A one-dimensional mixture of three Fermi gases with contact repulsion

Spinless particles fill an infinite line, with ħ = 1, total density 1 and pair potentials λc δ(x − x′). We bound the ground-state energy per particle, E, at λ = 0.05, 0.2, 0.5 and 5.

Species | Density | Mass | c with A | c with B | c with C
A (fermion) | 0.6 | 1 | – | 3 | 1
B (fermion) | 0.1 | 1 | 3 | – | 5
C (fermion) | 0.3 | 2 | 1 | 5 | –

Bounds on E and e(γ) are rounded outwards (lower ones down, upper ones up). Gaps come from the printed numbers.

A Lieb–Liniger gas of density n, inverse mass μ and coupling g has the energy density μn³e(γ)/2, with γ = g/(μn). Here e rises from γ at weak coupling to π²/3, and is enclosed from its integral equation, at the unrounded γ. The lowest state of any symmetry is bosonic, so this is a lower bound for any set of species that share μ and g. Split H into such pieces, where the μ's of those that hold a species add to at most its 1/mass, and the g's of those that hold a pair to at most its λc. The pieces' energies add to a lower bound. Like fermions never meet, so their coupling counts as ∞.

λ | Piece | n | μ | g | γ | e(γ) ≥ | Energy
0.05 | ABC | 1 | 0.012 | 0.05 | 4.17 | 1.6180 | 0.00971
0.05 | AB | 0.7 | 0.0084 | 0.1 | 17.0 | 2.6417 | 0.00381
0.05 | BC | 0.4 | 0.058 | 0.2 | 8.62 | 2.2027 | 0.00409
0.05 | A | 0.6 | 0.9796 | ∞ | ∞ | 3.2898 | 0.34805
0.05 | B | 0.1 | 0.9216 | ∞ | ∞ | 3.2898 | 0.00152
0.05 | C | 0.3 | 0.43 | ∞ | ∞ | 3.2898 | 0.01910
So E ≥ 0.3862.
0.2 | ABC | 1 | 0.046 | 0.2 | 4.35 | 1.653 | 0.0380
0.2 | AB | 0.7 | 0.034 | 0.4 | 16.8 | 2.635 | 0.0154
0.2 | BC | 0.4 | 0.23 | 0.8 | 8.70 | 2.209 | 0.0163
0.2 | A | 0.6 | 0.92 | ∞ | ∞ | 3.289 | 0.3268
0.2 | B | 0.1 | 0.69 | ∞ | ∞ | 3.289 | 0.0011
0.2 | C | 0.3 | 0.224 | ∞ | ∞ | 3.289 | 0.0099
So E ≥ 0.407.
0.5 | ABC | 1 | 0.12 | 0.5 | 4.17 | 1.618 | 0.0971
0.5 | AB | 0.7 | 0.084 | 1 | 17.0 | 2.641 | 0.0380
0.5 | BC | 0.4 | 0.38 | 2 | 13.2 | 2.493 | 0.0303
0.5 | A | 0.6 | 0.796 | ∞ | ∞ | 3.289 | 0.2827
0.5 | B | 0.1 | 0.416 | ∞ | ∞ | 3.289 | 0.0007
So E ≥ 0.448.
5 | ABC | 1 | 0.5 | 5 | 10.0 | 2.310 | 0.578
5 | AB | 0.7 | 0.5 | 10 | 28.6 | 2.875 | 0.247
So E ≥ 0.82. Unused coupling: BC 20.

From above, a group of species shares one Lieb–Liniger wavefunction, with μ averaged over its particles and g over its pairs. Groups that overlap are independent, and add the mean field λc n n′ for each two of their species. Separate domains divide the line; n is then the density inside one, and its energy is weighted by its share.

λ | Group | Domain (share) | n | μ | g | γ | e(γ) ≤ | Energy
0.05 | A | 1 (1) | 0.6 | 1 | ∞ | ∞ | 3.290 | 0.35532
0.05 | B | 1 (1) | 0.1 | 1 | ∞ | ∞ | 3.290 | 0.00165
0.05 | C | 1 (1) | 0.3 | 0.5 | ∞ | ∞ | 3.290 | 0.02221
Mean field adds 0.02550, so E ≤ 0.4047.
0.2 | A | 1 (1) | 0.6 | 1 | ∞ | ∞ | 3.290 | 0.3553
0.2 | B | 1 (1) | 0.1 | 1 | ∞ | ∞ | 3.290 | 0.0016
0.2 | C | 1 (1) | 0.3 | 0.5 | ∞ | ∞ | 3.290 | 0.0222
Mean field adds 0.1020, so E ≤ 0.482.
0.5 | A | 1 (1) | 0.6 | 1 | ∞ | ∞ | 3.290 | 0.3553
0.5 | BC | 1 (1) | 0.4 | 0.625 | ∞ | ∞ | 3.290 | 0.0658
Mean field adds 0.1800, so E ≤ 0.602.
5 | AB | 1 (0.75) | 14/15 | 1 | ∞ | ∞ | 3.290 | 1.003
5 | C | 2 (0.25) | 1.2 | 0.5 | ∞ | ∞ | 3.290 | 0.355
So E ≤ 1.36.

Method | λ = 0.05 | λ = 0.2 | λ = 0.5 | λ = 5
E ≥, pieces of one species (0.09 s per λ) | 0.3791 | 0.379 | 0.379 | 0.37
E ≥, pieces of up to two species (0.05 s) | 0.3849 | 0.402 | 0.433 | 0.69
E ≥, pieces of up to three species (0.1 s) | 0.3862 | 0.407 | 0.448 | 0.82
E ≤, all independent | 0.4047 | 0.482 | 0.635 | 2.93
E ≤, one group | 1.3982 | 1.399 | 1.399 | 1.40
E ≤, all apart | 1.3587 | 1.359 | 1.359 | 1.36
E ≤, best grouping | 0.4047 | 0.482 | 0.602 | 1.36
best gap/upper bound | 4.6% | 16% | 26% | 40%